Bottom of the lowest band, from local energies, in a rectangular lattice with plane group p2mg

A particle in the infinite continuum has H = −∇² + V, where

V = −0.4 C₁ − 0.8 C₂ + 0.5 C₃
C₁ = cos y
C₂ = sin x sin y
C₃ = cos 2x cos y

The coordinates are the phases bᵢ·r of the cell's reciprocal basis, so ∇² = ∂x² + 1.5∂y², with energies in units of ħ²b₁²/2m. Reciprocal vectors G = (h, j) have integer entries, and |G|² = h² + 1.5j². Bound the least energy E₀, which is measured from V's mean.

Bounds are rounded outwards (lower ones down, upper ones up). Percentages come from the printed numbers.

Term by term V ≥ −(0.4×1 + 0.8×1 + 0.5×1) = −1.7, and subdividing the cell proves V ≥ v = −1.21. To improve on E₀ ≥ −1.21, write H = (∇ + ∇S)†·(∇ + ∇S) + ε, with S real and periodic. Here ε = V + ∇²S − |∇S|² is the local energy of exp(−S). The first term is nonnegative and annihilates exp(−S), so min ε ≤ E₀ ≤ max ε (Barta).

Build S from C₁, C₂ and C₃. Each symmetrized wave C below has −∇²C = tC, so its coefficient in ∇Cᵢ·∇Cⱼ is that in CᵢCⱼ times (tᵢ + tⱼ − t)/2.

wave | t | size at most
C₁ | 1.5 | 1
C₂ | 2.5 | 1
C₃ | 5.5 | 1
C₄ = cos 2x | 4 | 1
C₅ = cos 2y | 6 | 1
C₆ = sin x sin 2y | 7 | 1
C₇ = cos 2x cos 2y | 10 | 1
C₈ = sin 3x sin 2y | 15 | 1
C₉ = cos 4x | 16 | 1
C₁₀ = cos 4x cos 2y | 22 | 1

C₁² = 1/2 + (1/2) C₅, so |∇C₁|² = 3/4 − (3/4) C₅
C₁C₂ = (1/2) C₆, so ∇C₁·∇C₂ = −(3/4) C₆
C₁C₃ = (1/2) C₄ + (1/2) C₇, so ∇C₁·∇C₃ = (3/4) C₄ − (3/4) C₇
C₂² = 1/4 − (1/4) C₄ − (1/4) C₅ + (1/4) C₇, so |∇C₂|² = 5/8 − (1/8) C₄ + (1/8) C₅ − (5/8) C₇
C₂C₃ = −(1/4) C₆ + (1/4) C₈, so ∇C₂·∇C₃ = −(1/8) C₆ − (7/8) C₈
C₃² = 1/4 + (1/4) C₅ + (1/4) C₉ + (1/4) C₁₀, so |∇C₃|² = 11/8 + (5/8) C₅ − (5/8) C₉ − (11/8) C₁₀

For S = s₁C₁ + s₂C₂ + s₃C₃, ε has mean −0.75 s₁² − 0.625 s₂² − 1.375 s₃², and its terms include C₁ times −0.4 − 1.5 s₁, C₂ times −0.8 − 2.5 s₂ and C₃ times 0.5 − 5.5 s₃.

The coefficients −4/15, −0.32 and 1/11 would make ∇²S cancel V. Tuned for a term-by-term estimate, S = −0.26 C₁ − 0.32 C₂ + 0.091 C₃ gives
ε = −0.126086375 − 0.01 C₁ − 0.0005 C₃ + 0.04829 C₄ + 0.032724375 C₅ + 0.11752 C₆ + 0.02851 C₇ − 0.05096 C₈ + 0.005175625 C₉ + 0.011386375 C₁₀.
The waves add up to at most 0.3051 in size, so E₀ ≥ −0.432.

Tuned for the true minimum, S = −0.17 C₁ − 0.28 C₂ + 0.099 C₃ gives
ε = −0.084151375 − 0.145 C₁ − 0.1 C₂ − 0.0445 C₃ + 0.035045 C₄ + 0.005749375 C₅ + 0.06447 C₆ + 0.023755 C₇ − 0.04851 C₈ + 0.006125625 C₉ + 0.013476375 C₁₀.
Subdivision proves −0.253 ≤ ε ≤ 0.19 everywhere.

Since min ε is concave in S, it can be maximized numerically, and then proved by subdivision. The listed waves join S in order of their terms' sizes in the last ε above. The shortfall is measured from the upper end of −0.1254988 ≤ E₀ ≤ −0.1254987, which Ritz's method and a Schur complement give in 469 fully symmetric functions (the ground state is positive, so it has that symmetry).

waves in S | rounded coefficients of C₁, C₂, C₃ | E₀ ≥ | relative shortfall | time
C₁, C₂ and C₃ | −0.17, −0.28, 0.098 | −0.250 | 99% | 49 ms
+ C₆, C₈ | −0.22, −0.31, 0.099 | −0.172 | 37% | 57 ms
+ C₄, C₇, C₁₀ | −0.23, −0.31, 0.097 | −0.156 | 24% | 52 ms
+ C₅, C₉ | −0.25, −0.31, 0.089 | −0.144 | 15% | 79 ms
+ 10 more from the previous row's ε | −0.26, −0.32, 0.089 | −0.1272 | 1.4% | 0.2 s
+ 20 more from the previous row's ε | −0.26, −0.32, 0.089 | −0.125551 | 0.042% | 0.6 s

Add one wave to C₁, C₂ and C₃ and optimize again, for six of the seven others. C₄ with a rounded coefficient of 0.016 gives E₀ ≥ −0.213 (removing 30% of the shortfall), C₆ with 0.015 gives −0.198 (42%), C₈ with −0.0055 gives −0.218 (26%) and C₉ with −0.0023 gives −0.237 (10%). C₇ and C₁₀ each remove little or nothing.

Second-order perturbation theory gives −0.4²×(1/2)/1.5 − 0.8²×(1/4)/2.5 − 0.5²×(1/4)/5.5 ≈ −0.128697, which is provably too low, by about 2.5% of |E₀|.